# Second-order perturbation theory made rigorous with dressed annihilators: one C–C π bond and three lone pairs of the molecule SC#CS

The molecule C₂H₂S₂ (SMILES SC#CS, with its heavy atoms numbered from the left). Bond lengths in Å: C2–C3 1.21. We keep 8 electrons in 5 localized RHF/cc-pVDZ orbitals, and freeze the other 38. Filled in the mean field: 1 = sp(S1), 2 = π(C2–C3), 3 = p(S1), 4 = p(S4). Empty: 5 = π*(C2–C3).

H = Σ h_pq E_pq + ½ Σ (pq|rs) (E_pq E_rs − δ_qr E_ps), where E_pq = a†_p↑ a_q↑ + a†_p↓ a_q↓. It is defined by these rounded integrals, in units of 5 millihartree, with h_pq = h_qp and (pq|rs) = (qp|rs) = (rs|pq). Any others are zero.
h11 = −542, h22 = −444, h33 = −477, h44 = −358, h55 = −375, h12 = −6, h14 = 3, h15 = 3, h23 = −10, h24 = −6, h25 = −16, h35 = 3, h45 = 15
(11|11) = 116, (11|22) = 41, (11|33) = 89, (11|44) = 22, (11|55) = 43, (22|22) = 95, (22|33) = 46, (22|44) = 46, (22|55) = 95, (33|33) = 92, (33|44) = 24, (33|55) = 48, (44|44) = 92, (44|55) = 48, (55|55) = 101
(13|13) = 15, (15|15) = 1, (23|23) = 1, (24|24) = 1, (25|25) = 26, (35|35) = 2, (45|45) = 2
(11|14) = 1, (11|15) = −5, (11|23) = 1, (11|24) = −1, (11|25) = 8, (11|35) = −8, (11|45) = −3, (22|14) = −1, (22|15) = 3, (22|35) = 7, (22|45) = −7, (33|12) = 1, (33|15) = −2, (33|23) = 2, (33|24) = −1, (33|25) = 9, (33|35) = −6, (33|45) = −3, (44|12) = −1, (44|15) = 2, (44|23) = −1, (44|24) = 2, (44|25) = −9, (44|35) = 3, (44|45) = 6, (55|13) = 1, (55|14) = −1, (55|15) = 3, (55|35) = 7, (55|45) = −7
(12|25) = 2, (13|15) = −3, (15|25) = −1, (15|35) = 1, (23|25) = 4, (24|25) = −4, (35|45) = −1

Proved bounds are rounded outwards, and the gaps between them come from the printed numbers. Means, estimates and other approximate numbers below are rounded one at a time, so a list of them can miss its exact total in the last digit, and one that shows as zero may just be small.

The aim is to bound the lowest energy E of 8 electrons from below. The plan, which follows Hastings, is to square operators that annihilate the ground state to first order in the repulsion. Write E12 for E_pq with p = 1 and q = 2, n1 = E11, T12 = E12 + E21, a1 = a_1↑ and |A|² = A†A.

## Normal order about the mean field

The mean-field determinant Φ = |22220⟩ has the energy −2209, which is worked out below. Let i and j run over its filled orbitals and a and b over its empty ones, and count holes and excited electrons by x1 = 2 − n1, x2 = 2 − n2, x3 = 2 − n3, x4 = 2 − n4 and x5 = n5. Then
H = −2209 + F + V + V† + W,
where V = ½ Σ (ia|jb) E_ai E_bj excites two electrons:
V = 0.5 E51² − E51E52 + E51E53 + 13 E52² + E53² − E53E54 + E54²
W is the rest of the repulsion, written with operators X_pq (p ≤ q) that give zero on Φ: the de-excitations E_ia, the T_ij and T_ab, and δn_p, which is n_p less its value in Φ. It is Σ (pq|rs) X_pq† X_rs, with a factor ½ on each term in which neither X is a de-excitation. That leaves a one-electron operator F. It is the Fock operator, measured from Φ,
137 x1 + 85 x2 + 83 x3 + 83 x4 + 62 x5 − 6 T12 + 2 T14 + 2 T15 − 8 T23 − 8 T24 − T45
less the self-repulsion that W gives to a single hole or excited electron, which is ½ Σ_k (ik|kj) or ½ Σ_c (ac|cb), summed over the orbitals on its own side:
F = 71.5 x1 + 36.5 x2 + 29 x3 + 36.5 x4 + 11.5 x5 − 6 T12 + 2.5 T14 + 2 T15 − 7 T23 − 7 T24 − T45

## A trial state

H is small enough to diagonalize numerically, so we use the ground state and its energy to choose a short trial state, allowing up to seven configurations and 26 determinants in all. For an upper bound, mix these configurations, where |↑222↓⟩ means a†_1↑ a†_2↑ a†_2↓ a†_3↑ a†_3↓ a†_4↑ a†_4↓ a†_5↓ acting on the vacuum, and so on:
φ1 = |22220⟩
φ2 = |20222⟩
φ3 = |↑222↓⟩ − |↓222↑⟩
φ4 = |222↑↓⟩ − |222↓↑⟩
The determinant |22220⟩ has the energy −2·542 − 2·444 − 2·477 − 2·358 + 116 + 95 + 92 + 92 + 4·41 + 4·89 + 4·22 + 4·46 + 4·46 + 4·24 − 2·15 − 2·1 − 2·1 = −2209. By the Slater–Condon rules, the lower triangle of ⟨φi|H + 2209|φj⟩ is
φ1: 0
φ2: 26, 162
φ3: 4, −4, 316
φ4: −2, 8, −2, 202
Take ψ = 50 φ1 − 8 φ2 − φ3 + φ4. Then ⟨ψ|H + 2209|ψ⟩ = −10702 and ⟨ψ|ψ⟩ = 2568, so E ≤ −2209 − 10702/2568 ≤ −2213.16.

For comparison, second-order perturbation theory lowers the energy by Σ (ia|jb)(2 (ia|jb) − (ib|ja))/(ε_a + ε_b − ε_i − ε_j). With the diagonal of the Fock matrix as ε, and one term for each set of orbitals, that is 1/398 + 2/346 + 2/344 + 676/294 + 4/290 + 2/290 + 4/290 ≈ 2.35. It is an estimate, and not a bound in either direction.

## Dropping the rest of the repulsion

W gives zero on Φ, so dropping it costs nothing at first order. But it has to be nonnegative, and the factor ½, or the rounding of the integrals, can spoil that. Here T13² has the coefficient 7.5, |E15|² has 1 and each of their cross terms −3, whose square is more than the product. Add a little of some |X|², and pay for that out of F, using |E_ia|² ≤ x_i + x_a, δn_p² ≤ 2 x_p, and T_pq² ≤ 2 x_p + 2 x_q for two filled or two empty orbitals. Where W has some to spare, it can give to F instead, because an integer q has q² ≥ ±q. We tune these amounts numerically for the best bound, together with the weights of the squares in the next section.

Since the δn add up to zero, δn5 can be eliminated, and an exact Cholesky factorization of the coefficients then shows that
W + 6.5 δn1² + 0.5 δn4² + T12² + 0.7 T14² + 1.9|E15|² + 1.4 T23² + 1.4 T24² + 3.3|E35|² + 2.6|E45|² − 1.3 δn2² − 2.4 δn3² − 1.5 δn5² ≥ 0.
The terms after W are at most 18.3 x1 + 6.3 x2 + 3.7 x3 + 7.8 x4 + 6.3 x5, which comes out of F.

## Dressing the annihilators

To first order the ground state is (1 − ½ Σ t_iajb E_ai E_bj) Φ, for some amplitudes t. To that order it is annihilated by a_a + θ_a and by a_i† + θ_i, where
θ_a = Σ t_iajb a_i E_bj (summed over i, j, b) and θ_i = −Σ t_iajb a_a† E_bj (summed over a, j, b).
Square each of these with a weight w_p, and add its partner w_p |θ_p†|², and the same for spin down. The squares contain w_p x_p, which comes out of F. Their cross terms add up to exactly V + V† if
t_iajb = (ia|jb)/(w_i + w_a + w_j + w_b).
What remains is the anticommutator w_p (θ†θ + θθ†), in which the partner has cancelled the terms with six fermion operators. To bound it, expand θ = Σ c_m m, where each m is a different product of three operators that create holes or excited electrons. Each m†m + mm† is at most 1. If m and m′ have no factor in common, m† anticommutes with m′. If they share one or two factors, their cross terms are at most ½ |c c′| or |c c′| times the number of holes and excited electrons in the spin orbitals that they don't share.

The constants add up to the second-order formula with w_a in place of ε_a and −w_i in place of ε_i, so the weights should be as large as F allows. Its coefficients of x, after paying for W, are (53.2, 30.2, 25.3, 28.7, 5.2). There are as many holes as excited electrons, so a chemical potential can move any amount from one side to the other. Only the sums w_i + w_a matter, and the tightest limit is about w3 + w5 ≤ 30.5. It can be worth exceeding a limit, but then the leftover one-electron operator goes negative, and that is paid for below. To avoid that, some must also be kept back for the cross terms, and a term b T_pq between two filled or two empty orbitals needs the amounts kept back from them to have a product of about b² or more. We alternate between tuning and adjusting what is kept back for the cross terms, and stop after three adjustments. Tuning the weights numerically, together with the changes to W, gives
w1 = 7.6, w2 = 24, w3 = 4.1, w4 = 4, w5 = 4
The second-order formula then gives 1/23.2 + 2/39.6 + 2/19.7 + 676/56 + 4/16.2 + 2/16.1 + 4/16 ≈ 12.89.
With Σ for the sum over the two spins, and rounding up,
θ1 = −(1/23.2) a5†E51 + (1/39.6) a5†E52 − (1/19.7) a5†E53
7.6 Σ (θ1†θ1 + θ1θ1†) ≤ 0.08 + 0.03 x1 + 0.02 x2 + 0.03 x3
θ2 = (1/39.6) a5†E51 − (26/56) a5†E52
24 Σ (θ2†θ2 + θ2θ2†) ≤ 10.38 + 0.29 x1 + 0.29 x2
θ3 = −(1/19.7) a5†E51 − (2/16.2) a5†E53 + (1/16.1) a5†E54
4.1 Σ (θ3†θ3 + θ3θ3†) ≤ 0.18 + 0.04 x1 + 0.06 x3 + 0.05 x4
θ4 = (1/16.1) a5†E53 − (2/16) a5†E54
4 Σ (θ4†θ4 + θ4θ4†) ≤ 0.16 + 0.04 x3 + 0.04 x4
θ5 = (1/23.2) a1E51 − (1/39.6) a1E52 + (1/19.7) a1E53 − (1/39.6) a2E51 + (26/56) a2E52 + (1/19.7) a3E51 + (2/16.2) a3E53 − (1/16.1) a3E54 − (1/16.1) a4E53 + (2/16) a4E54
4 Σ (θ5†θ5 + θ5θ5†) ≤ 2.1 + 0.54 x1 + 1.12 x2 + 0.86 x3 + 0.71 x4

Subtracting all this leaves the one-electron operator
44.7 x1 + 4.77 x2 + 20.21 x3 + 23.9 x4 + 1.2 x5 − 6 T12 + 2.5 T14 + 2 T15 − 7 T23 − 7 T24 − T45
It is zero in Φ. Filling the lowest eigenvectors of its matrix, with their eigenvalues bounded in exact arithmetic, shows that it is never below −0.24. Hence
E ≥ −2209 − 0.08 − 10.38 − 0.18 − 0.16 − 2.1 − 0.24 = −2222.14

The lower bound is at most 8.98 below the upper bound. Evaluating each nonnegative part in ψ shows where that slack lies.

| part | slack |
| --- | --- |
| the squares of the dressed operators | 5.86 |
| their partners | 0.30 |
| the bounds on the anticommutators | 0.12 |
| the dropped W, and the bounds on the terms added to it | 2.33 |
| the leftover one-electron operator | 0.36 |
| rounding of the total and of the rows above | 0.01 |

We also tried keeping part of |E25|² back from W and dressing it too, but that raised the bound by only about 0.43, so we stay with the simpler proof. For such a try we roughly estimate each de-excitation's gain, and take up to four, in the order of their orbitals, from those whose estimates are over 8% of the largest.

## Result

So −2222.14 ≤ E ≤ −2213.16 is proved for this Hamiltonian. The window is 8.98 wide (about 45 millihartree), against the 4.16 by which the upper bound lies below the mean-field determinant. Diagonalizing in floating point gives E ≈ −2213.27, which isn't part of the proof.

# The same method for 4 electrons in 5 orbitals of the molecule BC1CO1

The molecule C₂H₅BO (SMILES BC1CO1, with its heavy atoms numbered from the left). Bond lengths in Å: C2–C3 1.49; B–H6 1.17. We keep 4 electrons in 5 localized RHF/6-31G orbitals, and freeze the other 26. Filled in the mean field: 1 = σ(C2–C3), 2 = σ(B–H6). Empty: 3 = p(B), 4 = σ*(C2–C3), 5 = σ*(B–H6).

H = Σ h_pq E_pq + ½ Σ (pq|rs) (E_pq E_rs − δ_qr E_ps), where E_pq = a†_p↑ a_q↑ + a†_p↓ a_q↓. It is defined by these rounded integrals, in units of 5 millihartree, with h_pq = h_qp and (pq|rs) = (qp|rs) = (rs|pq). Any others are zero.
h11 = −349, h22 = −330, h33 = −230, h44 = −188, h55 = −162, h12 = −1, h13 = −2, h14 = −9, h15 = 1, h23 = 3, h25 = 1, h34 = 10, h35 = 2, h45 = −2
(11|11) = 125, (11|22) = 44, (11|33) = 53, (11|44) = 116, (11|55) = 46, (22|22) = 127, (22|33) = 82, (22|44) = 42, (22|55) = 119, (33|33) = 96, (33|44) = 51, (33|55) = 84, (44|44) = 117, (44|55) = 44, (55|55) = 120
(13|13) = 3, (14|14) = 30, (23|23) = 7, (25|25) = 28, (34|34) = 1, (35|35) = 6
(11|13) = 12, (11|14) = 1, (11|15) = −1, (11|23) = −2, (11|25) = 5, (11|34) = 1, (11|35) = −1, (22|13) = −6, (22|14) = 4, (22|25) = −11, (22|34) = 2, (22|45) = −1, (33|13) = −7, (33|14) = 8, (33|25) = 15, (33|34) = 2, (44|13) = 12, (44|15) = −1, (44|23) = −1, (44|25) = 5, (44|34) = 1, (44|35) = −1, (55|13) = −6, (55|14) = 6, (55|25) = −11, (55|34) = 2
(12|23) = −1, (12|35) = −1, (13|14) = −1, (13|25) = −2, (14|25) = 2, (14|34) = 6, (15|23) = −1, (15|35) = −1, (23|35) = 6

The aim is to bound the lowest energy E of 4 electrons from below.

## Normal order about the mean field

The mean-field determinant Φ = |22000⟩ has the energy −930, which is worked out below. Let i and j run over its filled orbitals and a and b over its empty ones, and count holes and excited electrons by x1 = 2 − n1, x2 = 2 − n2, x3 = n3, x4 = n4 and x5 = n5. Then
H = −930 + F + V + V† + W,
where V = ½ Σ (ia|jb) E_ai E_bj excites two electrons:
V = 1.5 E31² − E31E41 − 2 E31E52 + 15 E41² + 2 E41E52 − E51E32 + 3.5 E32² + 14 E52²
W is the rest of the repulsion, written with operators X_pq (p ≤ q) that give zero on Φ: the de-excitations E_ia, the T_ij and T_ab, and δn_p, which is n_p less its value in Φ. That leaves a one-electron operator F. It is the Fock operator, measured from Φ,
136 x1 + 115 x2 + 30 x3 + 98 x4 + 140 x5 − T12 − T13 − T23 + 17 T34 − 4 T45
less the self-repulsion that W gives to a single hole or excited electron, which is ½ Σ_k (ik|kj) or ½ Σ_c (ac|cb), summed over the orbitals on its own side:
F = 73.5 x1 + 51.5 x2 − 21.5 x3 + 39 x4 + 77 x5 − T12 − T13 − T23 + 15.5 T34 − 4 T45

## A trial state

H is small enough to diagonalize numerically, so we use the ground state and its energy to choose a short trial state, allowing up to seven configurations and 26 determinants in all. For an upper bound, mix these configurations, where |02↑↓0⟩ means a†_2↑ a†_2↓ a†_3↑ a†_4↓ acting on the vacuum, and so on:
φ1 = |22000⟩
φ2 = |02020⟩
φ3 = |20002⟩
φ4 = |20200⟩
φ5 = |02↑↓0⟩ − |02↓↑0⟩
φ6 = |00022⟩
φ7 = |↑2↓00⟩ − |↓2↑00⟩
The determinant |22000⟩ has the energy −2·349 − 2·330 + 125 + 127 + 4·44 = −930. By the Slater–Condon rules, the lower triangle of ⟨φi|H + 930|φj⟩ is
φ1: 0
φ2: 30, 306
φ3: 28, 0, 337
φ4: 7, 0, 6, 199
φ5: −2, 30, 0, 0, 544
φ6: 0, 28, 30, 0, 0, 643
φ7: −2, 12, 0, 2, 14, 0, 238
Take ψ = 100 φ1 − 10 φ2 − 8 φ3 − 3 φ4 + φ5 + φ6 + φ7. Then ⟨ψ|H + 930|ψ⟩ = −55992 and ⟨ψ|ψ⟩ = 10178, so E ≤ −930 − 55992/10178 ≤ −935.50.

For comparison, second-order perturbation theory lowers the energy by Σ (ia|jb)(2 (ia|jb) − (ib|ja))/(ε_a + ε_b − ε_i − ε_j). With the diagonal of the Fock matrix as ε, and one term for each set of orbitals, that is 9/332 + 2/400 + 12/421 + 900/468 + 16/489 + 49/290 + 784/510 ≈ 3.72.

## Dropping the rest of the repulsion

W gives zero on Φ, so dropping it costs nothing at first order. But it has to be nonnegative, and the factor ½, or the rounding of the integrals, can spoil that. Here |E23|² has the coefficient 7, T35² has 3 and each of their cross terms 6, whose square is more than the product. Add a little of some |X|², and pay for that out of F, using |E_ia|² ≤ x_i + x_a, δn_p² ≤ 2 x_p, and T_pq² ≤ 2 x_p + 2 x_q for two filled or two empty orbitals. Where W has some to spare, it can give to F instead, because an integer q has q² ≥ ±q.

Since the δn add up to zero, δn5 can be eliminated, and an exact Cholesky factorization of the coefficients then shows that
W + 4.5 δn3² + 0.4 δn5² + 0.5 T12² + 3.9|E13|² + 1.1|E15|² + |E23|² + 1.2 T34² + 2.1 T35² + 0.8 T45² − 0.8 δn1² − 3.7 δn2² − 1.2 δn4² − 4.5(δn2 + δn5)² ≥ 0.
Use (δn2 + δn5)² ≥ x2 − x5. The terms after W are at most 5.2 x1 − 6.2 x2 + 20.5 x3 + 2.8 x4 + 12.2 x5, which comes out of F.

## Dressing the annihilators

The constants add up to the second-order formula with w_a in place of ε_a and −w_i in place of ε_i, so the weights should be as large as F allows. Its coefficients of x, after paying for W, are (68.3, 57.7, −42, 36.2, 64.8). Only the sums w_i + w_a matter, and the tightest limit is about w2 + w3 ≤ 15.7. It can be worth exceeding a limit, but then the leftover one-electron operator goes negative, and that is paid for below. Tuning the weights numerically, together with the changes to W, gives
w1 = 13, w2 = 3.2, w3 = 3.2, w4 = 51, w5 = 110
The second-order formula then gives 9/32.4 + 2/80.2 + 12/129.4 + 900/128 + 16/177.2 + 49/12.8 + 784/226.4 ≈ 14.81.
With Σ for the sum over the two spins, and rounding up,
θ1 = −(3/32.4) a3†E31 + (1/80.2) a3†E41 + (2/129.4) a3†E52 + (1/80.2) a4†E31 − (30/128) a4†E41 − (2/177.2) a4†E52 + (1/129.4) a5†E32
13 Σ (θ1†θ1 + θ1θ1†) ≤ 1.68 + 0.06 x1 + 0.07 x2 + 0.42 x3 + 0.44 x4 + 0.07 x5
θ2 = (1/129.4) a3†E51 − (7/12.8) a3†E32 + (2/129.4) a5†E31 − (2/177.2) a5†E41 − (28/226.4) a5†E52
3.2 Σ (θ2†θ2 + θ2θ2†) ≤ 2.02 + 0.04 x1 + 0.04 x2 + 0.26 x3 + 0.01 x4 + 0.26 x5
θ3 = (3/32.4) a1E31 − (1/80.2) a1E41 − (2/129.4) a1E52 − (1/129.4) a2E51 + (7/12.8) a2E32
3.2 Σ (θ3†θ3 + θ3θ3†) ≤ 1.98 + 0.2 x1 + 0.2 x2 + 0.04 x3 + 0.01 x4 + 0.04 x5
θ4 = −(1/80.2) a1E31 + (30/128) a1E41 + (2/177.2) a1E52
51 Σ (θ4†θ4 + θ4θ4†) ≤ 5.65 + 0.15 x1 + 0.15 x2 + 0.16 x3 + 0.29 x4 + 0.15 x5
θ5 = −(1/129.4) a1E32 − (2/129.4) a2E31 + (2/177.2) a2E41 + (28/226.4) a2E52
110 Σ (θ5†θ5 + θ5θ5†) ≤ 3.5 + 0.44 x1 + 0.4 x2 + 0.28 x3 + 0.22 x4 + 0.37 x5

Subtracting all this leaves the one-electron operator
54.41 x1 + 53.64 x2 − 46.36 x3 − 15.77 x4 − 46.09 x5 − T12 − T13 − T23 + 15.5 T34 − 4 T45
It is zero in Φ. Filling the lowest eigenvectors of its matrix, with their eigenvalues bounded in exact arithmetic, shows that it is never below −1.44. Hence
E ≥ −930 − 1.68 − 2.02 − 1.98 − 5.65 − 3.5 − 1.44 = −946.27

The lower bound is at most 10.77 below the upper bound.

| part | slack |
| --- | --- |
| the squares of the dressed operators | 6.57 |
| their partners | 0.10 |
| the bounds on the anticommutators | 0.12 |
| the dropped W, and the bounds on the terms added to it | 1.75 |
| the leftover one-electron operator | 2.23 |

We also tried keeping parts of |E14|², |E23|² and |E25|² back from W and dressing them too, but tuning showed that little or nothing is worth keeping, so we stay with the simpler proof.

## Result

So −946.27 ≤ E ≤ −935.50 is proved for this Hamiltonian. The window is 10.77 wide (about 54 millihartree), against the 5.5 by which the upper bound lies below the mean-field determinant. Diagonalizing in floating point gives E ≈ −935.63, which isn't part of the proof.